Raising a lower bound a few operators at a time: 3 electrons in 8 orbitals of the radical [Li][B][Li]

The radical BLi₂ (SMILES [Li][B][Li], with its heavy atoms numbered from the left). It lies along z. Bond lengths in Å: B–Li3 2.03. We keep 3 electrons in 8 localized ROHF/def2-SVP orbitals of the doublet, and freeze the other 8. Filled in the mean field: 1 = σ(B–Li3). Half filled: 2 = px(B). Empty: 3 = py(Li3), 4 = σ*(B–Li3), 5 = outer σ(Li1–B–Li3), 6 = outer hybrid(B), 7 = outer sd(B), 8 = outer πx(B–Li3). Outer orbitals lie beyond the valence shells.

Let a_p and b_p remove an up and a down electron from orbital p, and E_pq = a_p†a_q + b_p†b_q. Then H = Σ h_pq E_pq + ½ Σ (pq|rs) (E_pq E_rs − δ_qr E_ps) is defined by these rounded integrals, with h_pq = h_qp and (pq|rs) = (qp|rs) = (rs|pq). Any others are set to zero. That can drop small repulsion integrals, apart from their mean field, which we add to h. With that and the rounding, this H is only a model of the active space. Energies are in millihartree.
h11 = −1066, h22 = −805, h33 = −494, h44 = −552, h55 = −162, h66 = −134, h77 = −58, h88 = 79, h14 = −164, h15 = −16, h17 = 72, h26 = 110, h28 = −11, h45 = −38, h47 = 53, h57 = 43, h68 = −194
(11|11) = 445, (11|22) = 333, (11|33) = 240, (11|44) = 349, (11|55) = 243, (11|66) = 355, (11|77) = 370, (11|88) = 351, (22|22) = 340, (22|33) = 190, (22|44) = 277, (22|55) = 214, (22|66) = 329, (22|77) = 342, (22|88) = 348, (33|33) = 268, (33|44) = 229, (33|55) = 164, (33|66) = 187, (33|77) = 200, (33|88) = 199, (44|44) = 302, (44|55) = 208, (44|66) = 294, (44|77) = 300, (44|88) = 291, (55|55) = 171, (55|66) = 219, (55|77) = 225, (55|88) = 223, (66|66) = 346, (66|77) = 339, (66|88) = 339, (77|77) = 377, (77|88) = 362, (88|88) = 398
(12|12) = 44, (13|13) = 19, (14|14) = 76, (15|15) = 22, (16|16) = 34, (17|17) = 43, (18|18) = 24, (26|26) = 46, (27|27) = 45, (28|28) = 45, (34|34) = 35, (45|45) = 31, (46|46) = 31, (47|47) = 25, (56|56) = 15, (57|57) = 18, (68|68) = 30
(11|14) = 98, (11|17) = −55, (11|26) = −69, (11|28) = 18, (11|45) = 89, (11|47) = −58, (11|57) = 39, (11|68) = −66, (22|14) = 66, (22|15) = 24, (22|26) = −29, (22|28) = −20, (22|45) = 66, (22|47) = −22, (22|57) = 47, (22|68) = −44, (33|17) = −16, (33|45) = 22, (44|14) = 65, (44|15) = 15, (44|17) = −37, (44|26) = −48, (44|45) = 65, (44|47) = −39, (44|57) = 24, (44|68) = −40, (55|14) = 37, (55|26) = −28, (55|45) = 40, (55|47) = −17, (55|57) = 23, (55|68) = −25, (66|14) = 91, (66|15) = 33, (66|17) = −16, (66|26) = −52, (66|45) = 76, (66|47) = −36, (66|57) = 40, (66|68) = −51, (77|14) = 87, (77|15) = 25, (77|17) = −17, (77|26) = −41, (77|28) = −19, (77|45) = 75, (77|47) = −34, (77|57) = 50, (77|68) = −56, (88|14) = 75, (88|15) = 24, (88|26) = −36, (88|28) = −44, (88|45) = 71, (88|47) = −22, (88|57) = 52, (88|68) = −59
(12|16) = −28, (12|18) = 25, (12|25) = 16, (12|27) = 34, (12|46) = −32, (12|56) = −19, (13|34) = −25, (14|15) = 27, (14|17) = −26, (14|26) = −40, (14|45) = 37, (14|47) = −31, (14|68) = −28, (16|18) = −20, (16|46) = 27, (16|56) = 19, (17|26) = 18, (17|47) = 25, (18|46) = −19, (25|27) = 18, (25|46) = −15, (26|45) = −25, (26|68) = 16, (27|46) = −22, (45|47) = −17, (45|68) = −19, (46|56) = 19

E₀ is the lowest energy of this finite-basis H for 3 electrons with total spin 1/2. ⟨H⟩ is linear in the moments γ_pq = ⟨E_pq⟩ and Γ(pq|rs) = ⟨E_pq E_rs⟩ − δ_qr γ_ps, the spin-free one- and two-electron reduced density matrices (RDMs). As H is real, we can take the state to be real, with γ_pq = γ_qp and Γ(pq|rs) = Γ(rs|pq) = Γ(qp|sr). Minimizing ⟨H⟩ over all values of the moments that meet a chosen set of necessary conditions is a semidefinite program, and gives a lower bound (the variational 2-RDM method, or bootstrap).

Our operators are the excitations E_pq, the triplet excitations M_pq = √6 b_p†a_q, the singlet pairs S_pq = b_q a_p + b_p a_q, the triplet pairs T_pq = √6 a_q a_p, the hole pairs S† and T†, and c_p = √2 a_p and c†. The square roots only clear fractions. Averaging a state over all directions of its spin leaves γ and Γ unchanged, so we always do so, for trial states too. Then γ and Γ determine the averages of our operators' products. Normal ordering gives
⟨E_pq†E_rs⟩ = δ_pr γ_qs + Γ(qp|rs)
⟨M_pq†M_rs⟩ = 3δ_pr γ_qs − Γ(qp|rs) − 2Γ(qs|rp)
⟨S_pq†S_rs⟩ = Γ(pr|qs) + Γ(ps|qr)
⟨T_pq†T_rs⟩ = Γ(pr|qs) − Γ(ps|qr)
For holes, add 2δ_pq w_rs + 2δ_rs w_pq − δ_ps w_rq − δ_rq w_ps to each Γ(pq|rs), where w = δ − γ.

The N-representability conditions that we impose are:
- Sum rules, two for the number of electrons and one for the total spin: Σ γ_pp = 3, Σ_r Γ(pq|rr) = 2γ_pq and Σ Γ(pq|qp) = 0.
- Box bounds: 0 ≤ γ_pp ≤ 2, 0 ≤ Γ(pp|qq) ≤ 4, and any other γ is within ±1 and Γ within ±2.
- ⟨A†A⟩ ≥ 0 for each single operator A above.
- The square O†O has ⟨O†O⟩ ≥ 0 for every real combination O of the operators in a chosen basis, so that their moment matrix ⟨A†B⟩ is positive semidefinite. It has a block for each type of operator, and the constant 1 counts as type E. Complete blocks give the P (S, T), Q (S†, T†) and G (E, M) conditions.

This H is small enough to diagonalize, so we do that first. To make a trial state, we take the main kets of the exact lowest state, and optimize and round their amplitudes. This trial state, which we don't normalize, gives an upper bound. In its kets, pq creates the singlet pair a_p†b_q† + a_q†b_p†, pp creates a_p†b_p†, and a lone p creates a_p†.
ψ = 500|11 2⟩ − 42|44 2⟩ + 17|14 6⟩ − 11|22 6⟩ − 11|33 2⟩ − 11|77 2⟩ + 9|27 1⟩ − 9|45 2⟩ + 9|47 2⟩ − 8|12 5⟩ − 8|66 2⟩ − 7|12 7⟩ + 7|22 8⟩ − 6|55 2⟩ − 5|88 2⟩ − 4|17 6⟩ + 3|14 8⟩ + 3|68 2⟩
Its energy is U ≈ −1886.878, and its correlation energy, counted from its first ket, is 16.9. The orbitals hold 1.97, 1.00, 0.00, 0.02, 0.00, 0.00, 0.00 and 0.00 electrons, each rounded separately. By the gap we mean U minus the lower bound, and by a gain or loss a rise or fall of the lower bound. We also solve with complete blocks beforehand, and use that bound and E₀ to judge our progress and decide when to stop.

We start from the 181 operators that come nearest to annihilating ψ, and add 3 by a quick search that, after each solve, takes the candidate with the highest estimated gain per operator. That gives this basis:
Block E: all but the constant, E11, E22, E31, E32, E42, E51, E52, E61, E62, E71, E72, E81 and E82
Block M: all but M21, M22, M31, M32, M41, M42, M51, M52, M61, M62, M71, M72, M81 and M82
Block S: all but S12 and S44
Block S†: S11†, S12†, S13†, S14†, S15†, S16†, S17†, S18†, S22†
Block T: all but T12 and T24
Block T†: T12†, T13†, T14†, T15†, T16†, T17†, T18†
Block c: all but c1 and c2
Block c†: c1†
The bound is then −1975.1.

At each step we look for single operators or small groups that would rule out the current minimizer, and shortlist them, mainly by cheap estimates that use ψ. We try each candidate by solving again, and keep the one that raises the bound most per operator. Those that we show or work through are picked afterwards: the winner, and a sample that favours large gains and violations. Choices are made before rounding, and ties or very near ties are broken arbitrarily. Gains, losses and computed bounds follow from the rounded gaps, so a very small gain or loss shows as zero. Moments, matrix entries, weights and other diagnostics are each rounded from unrounded values, so they can disagree in the last digits, or show as zero when small. Numbers are computed in floating point unless they are called proved. Proved bounds are rounded outwards, and the windows between them come from the printed numbers, as do percentages. By the minimizer we mean the optimal moments, taken near their analytic centre if they aren't unique.

The dual solution is a certificate: it writes ⟨H⟩ as the bound plus nonnegative terms, such as weighted squares. A term's slack is its value in ψ, so the slacks add up to the gap and show where the bound, or ψ, falls short. In a tight certificate, an operator's square can therefore have a large weight only if the operator nearly annihilates ψ. A certificate's split into squares isn't unique, so squares that we quote in different places can come from different splits.

Step 1. The gap is 88.2. We try 25 candidates, and show 10.
Terms with most slack, taking at most one from each block: 36(2 + Γ(17|26)) has 71.
(a) The minimizer has Γ(17|26) = −2 (−0.02 in ψ; coefficient 36 in ⟨H⟩, counting every term with this moment), γ22 = 1.00, γ66 = 0.01, Γ(11|66) = 0.01, Γ(16|27) = 0, Γ(16|61) = 0.00, Γ(22|77) = 0.00 and Γ(27|72) = 0.00. For O = M16 − 0.7 M72,
⟨O†O⟩ = [3γ66 − 2Γ(11|66) − Γ(16|61)] + 0.49[3γ22 − 2Γ(22|77) − Γ(27|72)] + 1.4[Γ(16|27) + 2Γ(17|26)] = 0.01 + 1.47 − 5.60 = −4.12, against 1.4 in ψ.
Adding M72 would constrain Γ(17|26), whose box-bound term has slack 71. It gains 31.5.
(b) The minimizer has γ77 = 0.01, Γ(17|71) = 0.00 and Γ(26|62) = 0.01. For O = E17 + 0.8 E62,
⟨O†O⟩ = [γ77 + Γ(17|71)] + 0.64[γ22 + Γ(26|62)] + 1.6Γ(17|26) = 0.01 + 0.65 − 3.20 = −2.54, against 0.61 in ψ.
Adding E62 would constrain Γ(17|26), whose box-bound term has slack 71. It gains 73.4.
(c) The minimizer has Γ(14|14) = −0.27 (−0.17 in ψ; coefficient 76 in ⟨H⟩), Γ(11|44) = 0.020 (0.002 in ψ), γ11 = 1.94, γ44 = 0.023 and Γ(14|41) = 0.02. For O = M14 − 0.1 M41,
⟨O†O⟩ = [3γ44 − 2Γ(11|44) − Γ(14|41)] + 0.01[3γ11 − 2Γ(11|44) − Γ(14|41)] + 0.6Γ(14|14) = 0.009 + 0.058 − 0.162 = −0.095, against 0.0054 in ψ.
Adding M41 gains 3.4.
Gains from other candidates: E71 → 70.8; M61 → 30.2; M62 → 0.0; M71 → 0.3; S44 → 4.7; S26†, S44† and S66† → 2.3; S44† → 1.3.
We keep E62, which moves an electron from px(B) to outer hybrid(B). The new certificate has E62 in the square of E14 − 0.92 E17 − 0.64 E26 − 0.19 E62 + …, with weight 106, and its cross terms with E62 supply all of the coefficient 36 of Γ(17|26) in ⟨H⟩.

In tables, O combines the new operators, and perhaps some already in the basis, so that its square has a negative average at the minimizer.

Step 2. The gap is 14.77. We try 26 candidates, and show 9.
Slack in each block or other part of the certificate, leaving out any that rounds to zero: box bounds 0.3, single operators 0.4, E 7.3, M 2.6, S 2.0, S† 1.0, T 1.2.
Terms with most slack: the square of E14 − 0.55 E26 − 0.52 E17 + 0.3 E15 + … with weight 177 has 3.7; the square of S77 + 0.61 S66 − 0.58 S68 − 0.57 S26 + … with weight 73 has 1.8.
The off-diagonal moments that lower the minimizer's energy most, relative to ψ, are Γ(14|14) = −0.32 (−0.17 in ψ; coefficient 76 in ⟨H⟩), Γ(11|14) = −0.05 (0.00 in ψ; coefficient 196 in ⟨H⟩) and Γ(12|27) = −0.14 (−0.05 in ψ; coefficient 68 in ⟨H⟩).
The minimizer has Γ(14|14) = −0.32 (−0.17 in ψ; coefficient 76 in ⟨H⟩), Γ(11|44) = 0.032 (0.002 in ψ), γ11 = 1.95, γ44 = 0.034 and Γ(14|41) = 0.03. For O = M14 − 0.2 M41,
⟨O†O⟩ = [3γ44 − 2Γ(11|44) − Γ(14|41)] + 0.04[3γ11 − 2Γ(11|44) − Γ(14|41)] + 1.2Γ(14|14) = 0.008 + 0.230 − 0.384 = −0.146, against 0.084 in ψ.
Adding M41 gains 3.78.
Other candidates:
add | O | ⟨O†O⟩ | in ψ | gain
E71 | E17 + 0.6 E26 + 0.1 E62 + 0.1 E71 | −0.0094 | 0.021 | 1.52
M22 | M17 + 0.6 M15 + 0.2 M11 − 0.1 M22 | −0.022 | 0.014 | 1.17
S12 | S67 + 0.8 S27 + 0.2 S12 | −0.034 | 0.023 | 0.27
S44 | S44 + 0.2 S11 | −0.10 | 0.053 | 5.00
S27† | S12† + 0.14 S27† | −0.0037 | 0.022 | 0.02
S55† | S11† − 0.3 S17† + 0.3 S22† + 0.2 S14† + 0.03 S55† | −0.0023 | 0.045 | 0.08
T12 | T27 − 0.7 T67 + 0.1 T12 | −0.014 | 0.021 | 0.90
T24 | T16 − 0.9 T27 − 0.7 T24 | −0.031 | 0.0018 | 0.63
We keep S44, which takes a singlet pair from σ*(B–Li3). To see why S44 and S11 go together, note that S44|44 2⟩ = S11|11 2⟩. These kets have amplitudes −42 and 500 in ψ, so they cancel in S44 + 0.084 S11. Its square averages to 0 in ψ, against 0.028 for S44 alone. The new certificate has S44 in the square of S44 + 0.85 S45 − 0.44 S68 − 0.39 S57 + …, with weight 58.

Step 3. The gap is 9.77. We try 30 candidates, and show 6.
Terms with most slack: the square of E17 + 0.95 E26 − 0.9 E14 + 0.46 E75 + … with weight 100 has 2.1; the square of S77 − 0.62 S26 − 0.59 S17 + 0.56 S28 + … with weight 77 has 1.3; the square of S11† + 0.71 S14† + 0.45 S22† − 0.44 S17† + … with weight 16 has 0.8.
Off the diagonal, the energy is lowered most by Γ(12|27) = −0.16 (−0.05 in ψ; coefficient 68 in ⟨H⟩), Γ(11|14) = −0.034 (0.000 in ψ; coefficient 196 in ⟨H⟩), Γ(11|17) = 0.05 (0.00 in ψ; coefficient −110 in ⟨H⟩) and Γ(17|26) = −0.10 (−0.02 in ψ; coefficient 36 in ⟨H⟩).
The minimizer has Γ(12|27) = −0.16 (−0.05 in ψ; coefficient 68 in ⟨H⟩) and Γ(17|26) = −0.10 (−0.02 in ψ; coefficient 36 in ⟨H⟩). For A = S46, B = S67, C = S27 and D = S12,
⟨A†A⟩ = Γ(44|66) + Γ(46|64) = 0.001
⟨A†B⟩ = Γ(46|67) + Γ(47|66) = 0, ⟨B†B⟩ = Γ(66|77) + Γ(67|76) = 0.000
⟨A†C⟩ = Γ(24|76) + Γ(26|74) = 0.002, ⟨B†C⟩ = Γ(26|77) + Γ(27|76) = 0.000, ⟨C†C⟩ = Γ(22|77) + Γ(27|72) = 0.014
⟨A†D⟩ = Γ(14|26) + Γ(16|24) = 0.10, ⟨B†D⟩ = Γ(16|27) + Γ(17|26) = −0.10, ⟨C†D⟩ = Γ(12|27) + Γ(17|22) = −0.12, ⟨D†D⟩ = Γ(11|22) + Γ(12|21) = 0.97
So O = A − 0.9B − 0.8C − 0.3D has ⟨O†O⟩ = −0.078, against 0.047 in ψ.
Adding S12 gains 0.20.
Other candidates:
add | O | ⟨O†O⟩ | in ψ | gain
E71 | E26 + 0.4 E17 + 0.07 E71 − 0.06 E41 | −0.0066 | 0.0066 | 1.79
M22 | M17 + 0.7 M15 − 0.1 M22 | −0.025 | 0.013 | 1.26
S25†, S27† | S12† + 0.2 S27† + 0.1 S25† | −0.019 | 0.041 | 0.28
T12 | T27 + 0.6 T25 + 0.1 T12 | −0.024 | 0.019 | 1.20
T24 | T16 − 0.5 T24 | −0.0054 | 0.00043 | 0.24
We keep E71, which moves an electron from σ(B–Li3) to outer sd(B).

Step 4. The gap is 7.98. We try 30 candidates, and show 8.
Slack by part: E 3.5, M 1.6, S 1.1, S† 0.8, T 1.0.
The minimizer has Γ(11|11) = 1.93 (1.97 in ψ) and Γ(11|14) = −0.04 (0.00 in ψ; coefficient 196 in ⟨H⟩). For A = S11†, B = S14†, C = S17† and D = S26†,
⟨A†A⟩ = 4 − 4γ11 + 2Γ(11|11) = 0.01714
⟨A†B⟩ = −2γ14 + 2Γ(11|14) = −0.01987, ⟨B†B⟩ = 2 − γ11 − γ44 + Γ(11|44) + Γ(14|41) = 0.0361
⟨A†C⟩ = −2γ17 + 2Γ(11|17) = 0.0118, ⟨B†C⟩ = −γ47 + Γ(11|47) + Γ(14|71) = −0.0002, ⟨C†C⟩ = 2 − γ11 − γ77 + Γ(11|77) + Γ(17|71) = 0.037
⟨A†D⟩ = 2Γ(12|16) = 0.0574, ⟨B†D⟩ = Γ(12|46) + Γ(16|42) = 0.008, ⟨C†D⟩ = Γ(12|76) + Γ(16|72) = −0.002, ⟨D†D⟩ = 2 − γ22 − γ66 + Γ(22|66) + Γ(26|62) = 1.00
So O = A + 0.5B − 0.3C − 0.06D has ⟨O†O⟩ = −0.0012, against 0.045 in ψ.
Adding S26† gains 0.05.
Other candidates:
add | O | ⟨O†O⟩ | in ψ | gain
E11 | E15 + 0.8 E17 + 0.1 E62 − 0.04 E11 + 0.03 E71 | −0.0038 | 0.013 | 0.23
E22 | E15 + 0.7 E17 + 0.1 E62 − 0.06 E22 + 0.03 E71 | −0.0021 | 0.011 | 0.14
E52, E72 | E12 + 0.1 E52 + 0.1 E72 | −0.021 | 0.019 | 1.09
M22 | M17 + 0.9 M15 − 0.1 M22 | −0.026 | 0.012 | 1.19
S12 | S46 − 0.6 S27 − 0.2 S12 | −0.027 | 0.018 | 0.09
S44† | S11† + 0.1 S44† | −0.014 | 0.015 | 0.45
T24 | T16 − 0.6 T24 | −0.0085 | 0.0012 | 0.35
We keep M22, which flips the spin in px(B).

Step 5. The gap is 6.79. We try 28 candidates, and show 9.
Off the diagonal, the energy is lowered most by Γ(14|26) = 0.12 (0.07 in ψ; coefficient −80 in ⟨H⟩), γ26 = −0.018 (0.000 in ψ; coefficient 220 in ⟨H⟩), Γ(12|27) = −0.08 (−0.05 in ψ; coefficient 68 in ⟨H⟩) and Γ(11|14) = −0.012 (0.000 in ψ; coefficient 196 in ⟨H⟩).
The minimizer has Γ(14|26) = 0.118 (0.07 in ψ; coefficient −80 in ⟨H⟩), Γ(16|24) = 0 (−0.033 in ψ; coefficient 0 in ⟨H⟩), Γ(11|22) = 1.97, Γ(12|21) = −0.99, Γ(44|66) = 0.000 and Γ(46|64) = 0.000. For O = S46 − 0.1 S12,
⟨O†O⟩ = [Γ(44|66) + Γ(46|64)] + 0.01[Γ(11|22) + Γ(12|21)] − 0.2[Γ(14|26) + Γ(16|24)] = 0.0000 + 0.0098 − 0.0236 = −0.0138, against 0.0043 in ψ.
Adding S12 gains 0.01. The new minimizer satisfies this square mainly by moving Γ(16|24) from 0 to −0.12.
Other candidates:
add | O | ⟨O†O⟩ | in ψ | gain
1, E11 | E14 + 0.32 E11 + 0.2 E44 + 0.1 E41 − 0.1 E62 − 0.64 | −0.0026 | 0.0052 | 0.66
M41 | M14 − 0.1 M41 | −0.015 | 0.0054 | 0.72
M42 | M16 + 0.1 M42 | −0.0062 | 0.016 | 0.00
M71 | M17 − 0.05 M22 − 0.04 M71 | −0.0050 | 0.0051 | 0.63
S26† | S11† + 0.6 S14† + 0.5 S22† − 0.1 S26† | −0.0079 | 0.049 | 0.16
S44† | S11† + 0.1 S44† | −0.015 | 0.015 | 0.53
T12 | T46 − 0.6 T27 − 0.06 T12 | −0.0091 | 0.0017 | 0.47
T24 | T16 − 0.7 T24 | −0.012 | 0.0023 | 0.63
We keep M41, which moves an electron from σ(B–Li3) to σ*(B–Li3) and flips its spin. Note that M14|44 2⟩ = −M41|11 2⟩. These kets have amplitudes −42 and 500 in ψ, so they cancel in M14 − 0.084 M41. Its square averages to 0.0039 in ψ, against 0.046 for M14 alone.

Step 6. The gap is 6.07. We try 30 candidates, and show 12.
Terms with most slack: the square of E27 − 0.52 E16 − 0.51 E78 − 0.41 E46 + … with weight 161 has 0.9; the square of S77 + 0.97 S66 + 0.97 S45 − 0.96 S17 + … with weight 39 has 0.7; the square of M17 + 0.64 M15 − 0.48 M77 + 0.42 M68 + … with weight 62 has 0.6.
(a) The minimizer has Γ(14|26) = 0.11 (0.07 in ψ; coefficient −80 in ⟨H⟩), Γ(16|24) = −0.062 (−0.033 in ψ; coefficient 0 in ⟨H⟩), Γ(44|66) = 0.0003 (0.0023 in ψ), Γ(11|22) = 1.97, Γ(12|21) = −0.99 and Γ(46|64) = 0.000. For O = T46 − 0.06 T12,
⟨O†O⟩ = [Γ(44|66) − Γ(46|64)] + 0.0036[Γ(11|22) − Γ(12|21)] − 0.12[Γ(14|26) − Γ(16|24)] = 0.0003 + 0.0107 − 0.0206 = −0.0096, against 0.0020 in ψ.
Adding T12 gains 1.13.
(b) The minimizer has Γ(14|26) = 0.11 (0.07 in ψ; coefficient −80 in ⟨H⟩) and Γ(12|16) = 0.042 (0.022 in ψ; coefficient −56 in ⟨H⟩). For A = M16, B = M42 and C = M21,
⟨A†A⟩ = 3γ66 − 2Γ(11|66) − Γ(16|61) = 0.0095
⟨A†B⟩ = −2Γ(14|26) − Γ(16|24) = −0.161, ⟨B†B⟩ = 3γ22 − 2Γ(22|44) − Γ(24|42) = 2.97
⟨A†C⟩ = −3Γ(12|16) = −0.126, ⟨B†C⟩ = −3Γ(12|42) = 0.01, ⟨C†C⟩ = 3γ11 − 2Γ(11|22) − Γ(12|21) = 2.96
So O = A + 0.05B + 0.04C has ⟨O†O⟩ = −0.0045, against 0.0037 in ψ.
Adding M21 and M42 gains 0.45, and separately they gain 0.21 and 0.08.
(c) The minimizer has Γ(12|21) = −0.993 (−0.984 in ψ; coefficient 44 in ⟨H⟩) and Γ(12|27) = −0.078 (−0.046 in ψ; coefficient 68 in ⟨H⟩). For A = E12, B = E46 and C = E72,
⟨A†A⟩ = γ22 + Γ(12|21) = 0.0040
⟨A†B⟩ = Γ(12|64) = 0.0039, ⟨B†B⟩ = γ66 + Γ(46|64) = 0.005
⟨A†C⟩ = Γ(12|27) = −0.078, ⟨B†C⟩ = Γ(27|46) = 0.001, ⟨C†C⟩ = γ22 + Γ(27|72) = 1.00
So O = A − 0.4B + 0.1C has ⟨O†O⟩ = −0.0040, against 0.013 in ψ.
Adding E72 gains 0.27.
Gains from other candidates: the constant → 0.06; M21, M42 and M61 → 0.90; M51 → 0.30; S12 → 0.22; S26†, S44† and S66† → 0.33; S26†, S44† and S77† → 0.34; S44† → 0.15; S45† → 0.02; T24 → 0.38.
We keep T12, which takes a triplet pair from σ(B–Li3) and px(B). Note that T46|14 6⟩ = T12|11 2⟩. These kets have amplitudes 17 and 500 in ψ, so they cancel in T46 − 0.034 T12. Its square averages to 0.000001 in ψ, against 0.0034 for T46 alone. The new certificate has T12 in the square of T27 − 0.87 T46 + 0.42 T25 + 0.06 T12 + …, with weight 79.

Step 7. The gap is 4.94. We try 30 candidates, and show 7.
Slack by part: box bounds 0.01, single operators 0.02, E 1.95, M 1.07, S 0.76, S† 0.41, T 0.72.
Off the diagonal, the energy is lowered most by Γ(14|26) = 0.101 (0.067 in ψ; coefficient −80 in ⟨H⟩), Γ(16|16) = −0.07 (−0.03 in ψ; coefficient 34 in ⟨H⟩) and Γ(17|17) = −0.074 (−0.043 in ψ; coefficient 43 in ⟨H⟩).
add | O | ⟨O†O⟩ | in ψ | gain
E61 | E27 + 0.3 E25 − 0.2 E12 + 0.2 E76 + 0.08 E21 + 0.03 E61 | −0.00039 | 0.0037 | 0.04
E72 | E12 + 0.8 E16 − 0.6 E46 + 0.1 E72 | −0.0063 | 0.014 | 0.25
M71 | M17 + 0.6 M26 − 0.05 M71 − 0.04 M22 + 0.03 M41 | −0.011 | 0.0089 | 0.78
S12 | S46 − S67 − 0.2 S12 | −0.031 | 0.025 | 0.72
S26†, S44†, S77† | S11† + 0.6 S22† − 0.1 S26† + 0.1 S44† + 0.04 S77† | −0.020 | 0.020 | 0.38
S44† | S11† + 0.8 S22† + 0.07 S44† | −0.012 | 0.021 | 0.19
T24 | T16 − 0.6 T24 | −0.0064 | 0.0012 | 0.38
We keep M71, which moves an electron from σ(B–Li3) to outer sd(B) and flips its spin. Note that M17|77 2⟩ = −M71|11 2⟩. These kets have amplitudes −11 and 500 in ψ, so they cancel in M17 − 0.022 M71. Its square averages to 0.0049 in ψ, against 0.0078 for M17 alone.

Step 8. The gap is 4.16. We try 30 candidates, and show 9.
(a) The minimizer has Γ(14|26) = 0.099 (0.067 in ψ; coefficient −80 in ⟨H⟩) and Γ(16|24) = −0.013 (−0.033 in ψ; coefficient 0 in ⟨H⟩). For A = S46 and B = S12,
⟨A†A⟩ = Γ(44|66) + Γ(46|64) = 0.0015
⟨A†B⟩ = Γ(14|26) + Γ(16|24) = 0.086, ⟨B†B⟩ = Γ(11|22) + Γ(12|21) = 0.98
So O = A − 0.1B has ⟨O†O⟩ = −0.0059, against 0.0043 in ψ.
Adding S12 gains 0.45.
(b) The minimizer has Γ(12|16) = 0.050 (0.022 in ψ; coefficient −56 in ⟨H⟩) and Γ(16|16) = −0.07 (−0.03 in ψ; coefficient 34 in ⟨H⟩). For A = E16, B = E27, C = E21 and D = E61,
⟨A†A⟩ = γ66 + Γ(16|61) = 0.00608
⟨A†B⟩ = Γ(16|72) = −0.00098, ⟨B†B⟩ = γ77 + Γ(27|72) = 0.00513
⟨A†C⟩ = Γ(12|16) = 0.0498, ⟨B†C⟩ = γ17 + Γ(12|27) = −0.0569, ⟨C†C⟩ = γ11 + Γ(12|21) = 0.979
⟨A†D⟩ = Γ(16|16) = −0.0718, ⟨B†D⟩ = Γ(16|27) = −0.006, ⟨C†D⟩ = Γ(12|61) = 0.010, ⟨D†D⟩ = γ11 + Γ(16|61) = 1.97
So O = A − 0.8B − 0.1C + 0.03D has ⟨O†O⟩ = −0.00065, against 0.0034 in ψ.
Adding E61 gains 0.13.
Gains from other candidates: E51 → 0.14; M21 and M42 → 0.36; M62 → 0.10; S26†, S44† and S66† → 0.36; S44† → 0.17; S45† → 0.03; T24 → 0.23.
We keep S12, which takes a singlet pair from σ(B–Li3) and px(B). Note that S46|14 6⟩ = S12|11 2⟩. These kets have amplitudes 17 and 500 in ψ, so they cancel in S46 − 0.034 S12. Its square averages to 0.000004 in ψ, against 0.0011 for S46 alone.

Step 9. The gap is 3.71. We try 30 candidates.
Terms with most slack: the square of E27 − 0.59 E46 + 0.57 E25 + 0.57 E12 + … with weight 117 has 0.7; the square of S45 − 0.87 S68 + 0.77 S28 − 0.77 S26 + … with weight 54 has 0.5; the square of S22† + 0.75 S11† + 0.47 S14† − 0.16 S17† + … with weight 11 has 0.37.
As a check, we then solve for each operator not yet in block E, with these gains: the constant → 0.01; E11 → 0.01; E22 → 0.02; E31 → 0.04; E32 → 0.00; E42 → 0.17; E51 → 0.13; E52 → 0.07; E61 → 0.41; E72 → 0.18; E81 → 0.04; E82 → 0.01.
And for each not yet in block S†: S23† → 0.00; S24† → 0.00; S25† → 0.00; S26† → 0.08; S27† → 0.00; S28† → 0.00; S33† → 0.03; S34† → 0.00; S35† → 0.00; S36† → 0.00; S37† → 0.00; S38† → 0.00; S44† → 0.19; S45† → 0.02; S46† → 0.00; S47† → 0.01; S48† → 0.00; S55† → 0.01; S56† → 0.00; S57† → 0.00; S58† → 0.00; S66† → 0.02; S67† → 0.00; S68† → 0.00; S77† → 0.01; S78† → 0.00; S88† → 0.00.
The best of these is also the best of our candidates. We keep E61, which moves an electron from σ(B–Li3) to outer hybrid(B).

Step 10. The gap is 3.30. We try 30 candidates, and show 9.
Off the diagonal, the energy is lowered most by Γ(11|14) = −0.010 (0.000 in ψ; coefficient 196 in ⟨H⟩), Γ(14|26) = 0.087 (0.067 in ψ; coefficient −80 in ⟨H⟩), Γ(12|16) = 0.041 (0.022 in ψ; coefficient −56 in ⟨H⟩) and γ26 = −0.005 (0.000 in ψ; coefficient 220 in ⟨H⟩).
add | O | ⟨O†O⟩ | in ψ | gain
E51 | E14 + E15 + 0.1 E41 − 0.07 E62 + 0.05 E51 | −0.0016 | 0.0021 | 0.15
E52, E72 | E12 − 0.5 E46 + 0.06 E72 + 0.04 E52 | −0.0024 | 0.0089 | 0.24
E72 | E12 − 0.5 E46 + 0.06 E72 − 0.02 E61 | −0.0016 | 0.010 | 0.15
M21 | M27 − 0.5 M16 + 0.4 M25 − 0.05 M21 | −0.0017 | 0.0041 | 0.07
M51 | M15 + 0.9 M14 − 0.1 M41 − 0.04 M51 | −0.0061 | 0.0035 | 0.22
S26† | S22† + 0.8 S11† + 0.4 S14† − 0.07 S26† | −0.0043 | 0.037 | 0.05
S44† | S11† + 0.8 S22† + 0.1 S44† | −0.014 | 0.021 | 0.19
S47† | S22† + 0.8 S11† + 0.4 S14† − 0.03 S47† | −0.00074 | 0.035 | 0.01
T24 | T16 − 0.6 T24 | −0.0049 | 0.0012 | 0.32
We keep T24, which takes a triplet pair from px(B) and σ*(B–Li3).

Step 11. The gap is 2.983. We try 30 candidates, and show 8.
Slack by part: single operators 0.03, E 1.07, M 0.43, S 0.50, S† 0.35, T 0.60.
add | O | ⟨O†O⟩ | in ψ | gain
E42 | E16 − 0.5 E27 − 0.06 E21 + 0.05 E42 + 0.03 E61 | −0.0012 | 0.0010 | 0.212
E51 | E15 + 0.7 E14 + 0.09 E41 − 0.05 E62 + 0.04 E51 | −0.0014 | 0.0016 | 0.158
M21 | M27 + 0.5 M25 − 0.4 M16 − 0.04 M21 | −0.0013 | 0.0029 | 0.037
M21, M42 | M16 − 0.9 M27 + 0.05 M21 + 0.04 M42 | −0.0027 | 0.0042 | 0.092
M31 | M13 − 0.04 M31 | −0.0033 | 0.0019 | 0.121
M51 | M14 + M15 − 0.1 M41 − 0.05 M51 | −0.0047 | 0.0052 | 0.187
S26†, S44†, S45† | S11† + 0.8 S22† − 0.1 S26† + 0.1 S44† + 0.05 S45† | −0.026 | 0.021 | 0.293
S44† | S11† + 0.9 S22† + 0.1 S44† | −0.019 | 0.023 | 0.190
We keep E42, which moves an electron from px(B) to σ*(B–Li3).

Step 12. The gap is 2.771. We try 27 candidates, and show 7.
Terms with most slack: the square of E27 − 0.79 E16 + 0.7 E18 + 0.56 E12 + … with weight 98 has 0.44; the square of S22† + 0.72 S11† + 0.28 S14† − 0.08 S17† + … with weight 11 has 0.35; the square of S45 + 0.66 S33 + 0.66 S88 + 0.62 S66 + … with weight 56 has 0.31.
add | O | ⟨O†O⟩ | in ψ | gain
E51 | E15 + 0.9 E14 + 0.1 E41 − 0.06 E62 + 0.04 E51 | −0.0023 | 0.0014 | 0.190
M51 | M14 + M15 − 0.1 M41 − 0.05 M51 | −0.0038 | 0.0052 | 0.229
S26† | S22† + 0.8 S11† + 0.2 S14† − 0.05 S26† | −0.0018 | 0.035 | 0.019
S33†, S44†, S45† | S11† + 0.8 S22† + 0.1 S44† + 0.1 S45† + 0.04 S33† | −0.022 | 0.027 | 0.300
S44† | S11† + 0.9 S22† + 0.1 S44† | −0.019 | 0.023 | 0.193
S45† | S22† + 0.8 S11† + 0.04 S45† | −0.0018 | 0.035 | 0.033
S77† | S22† + 0.8 S11† + 0.2 S14† + 0.02 S77† | −0.0013 | 0.035 | 0.017
We keep M51, which moves an electron from σ(B–Li3) to outer σ(Li1–B–Li3) and flips its spin.

Step 13. The gap is 2.542. We try 29 candidates, and show 10.
(a) The minimizer has Γ(12|12) = −0.016 (0.000 in ψ; coefficient 44 in ⟨H⟩). For A = S11†, B = S22† and C = S44†,
⟨A†A⟩ = 4 − 4γ11 + 2Γ(11|11) = 0.048
⟨A†B⟩ = 2Γ(12|12) = −0.032, ⟨B†B⟩ = 4 − 4γ22 + 2Γ(22|22) = 0.022
⟨A†C⟩ = 2Γ(14|14) = −0.33, ⟨B†C⟩ = 2Γ(24|24) = 0.00, ⟨C†C⟩ = 4 − 4γ44 + 2Γ(44|44) = 3.95
So O = A + B + 0.1C has ⟨O†O⟩ = −0.021, against 0.025 in ψ.
Adding S44† gains 0.186.
(b) The minimizer has Γ(12|21) = −0.991 (−0.984 in ψ; coefficient 44 in ⟨H⟩) and Γ(12|61) = −0.0035 (−0.0004 in ψ; coefficient −56 in ⟨H⟩). For A = E12, B = E16, C = E46 and D = E72,
⟨A†A⟩ = γ22 + Γ(12|21) = 0.0036
⟨A†B⟩ = γ26 + Γ(12|61) = −0.0027, ⟨B†B⟩ = γ66 + Γ(16|61) = 0.0046
⟨A†C⟩ = Γ(12|64) = 0.0017, ⟨B†C⟩ = Γ(16|64) = −0.0002, ⟨C†C⟩ = γ66 + Γ(46|64) = 0.0033
⟨A†D⟩ = Γ(12|27) = −0.054, ⟨B†D⟩ = Γ(16|27) = 0.001, ⟨C†D⟩ = Γ(27|46) = 0.001, ⟨D†D⟩ = γ22 + Γ(27|72) = 1.00
So O = A + 0.4B − 0.4C + 0.05D has ⟨O†O⟩ = −0.0015, against 0.010 in ψ.
Adding E72 gains 0.106.
Gains from other candidates: E31 → 0.055; E51 → 0.122; E52 and E72 → 0.171; M21, M42 and M61 → 0.171; M31 → 0.129; M61 → 0.010; S33† → 0.030; S45† → 0.023.
We keep S44†, which puts a singlet pair into σ*(B–Li3). The new certificate has S44† in the square of S11† + 0.97 S22† + 0.25 S14† + 0.08 S44† + …, with weight 9.1.

Steps 14 to 18, showing only what we keep:
step | gap | add | O | ⟨O†O⟩ | in ψ | gain
14 | 2.356 | E51 | E14 + 0.5 E15 + 0.1 E41 − 0.07 E62 + 0.03 E51 − 0.02 E71 | −0.00065 | 0.00061 | 0.125
15 | 2.231 | M31 | M13 − 0.04 M31 | −0.0033 | 0.0019 | 0.128
16 | 2.103 | E81 | E18 − 0.43 E16 + 0.4 E27 + 0.05 E21 − 0.02 E61 + 0.02 E81 | −0.00010 | 0.00042 | 0.098
17 | 2.005 | E72 | E12 + 0.4 E16 + 0.05 E72 | −0.0013 | 0.012 | 0.072
18 | 1.933 | M21, M42, M61 | M16 + 0.04 M42 + 0.03 M21 − 0.03 M61 | −0.0037 | 0.0019 | 0.193

With 20 operators added, the bound is −1888.618 and the gap is 1.740. We stop here to keep the program small.

Gains from completing one block: E → 0.196; M → 0.174; S† → 0.208; T† → 0.000.
Completing every block, which gives all of P, Q and G, would leave a gap of 1.164. Adding the T1 and T2 conditions as well, ⟨O†O + OO†⟩ ≥ 0 for every cubic O, would leave 0.172.

To see which of the first 17 choices still matter, we take each out of the final basis in turn:
operators | gain when added | loss if removed now
E62 | 73.4 | 1.72
S44 | 5.00 | 0.661
E71 | 1.79 | 0.691
M22 | 1.19 | 0.525
M41 | 0.72 | 0.330
T12 | 1.13 | 0.241
M71 | 0.78 | 0.482
S12 | 0.45 | 0.432
E61 | 0.41 | 0.309
T24 | 0.32 | 0.208
E42 | 0.212 | 0.182
M51 | 0.229 | 0.223
S44† | 0.186 | 0.171
E51 | 0.125 | 0.100
M31 | 0.128 | 0.101
E81 | 0.098 | 0.097
E72 | 0.072 | 0.110

The sum-of-squares certificate for the conditions that we chose, rounded to rational numbers and verified in exact arithmetic, proves E₀ ≥ −1888.618. These are some of its main squares:
weight | operator | slack
188 | S68 − 0.25 S45 + 0.23 S15 + 0.18 S57 + … | 0.01
173 | E14 − 0.67 E26 − 0.56 E17 + 0.3 E15 + … | 0.15
164 | E16 − 0.92 E18 − 0.73 E27 − 0.44 E25 + … | 0.08
149 | M17 + 0.43 M15 + 0.17 M14 − 0.14 M28 + … | 0.07
72 | M16 + 0.54 M48 − 0.43 M27 − 0.35 M78 + … | 0.06
39 | M14 + 0.44 M15 − 0.32 M11 + 0.29 M47 + … | 0.06
Since S68 takes an electron from the nearly empty outer πx(B–Li3), it nearly annihilates ψ, and its square averages to only 0.0001 there.

With the trial state, we have proved −1888.618 ≤ E₀ ≤ −1886.877, a window of 1.741, or 10% of ψ's correlation energy. Our earlier diagonalization gave E₀ ≈ −1887.014, so the lower bound is off by 1.604 and the upper by 0.137.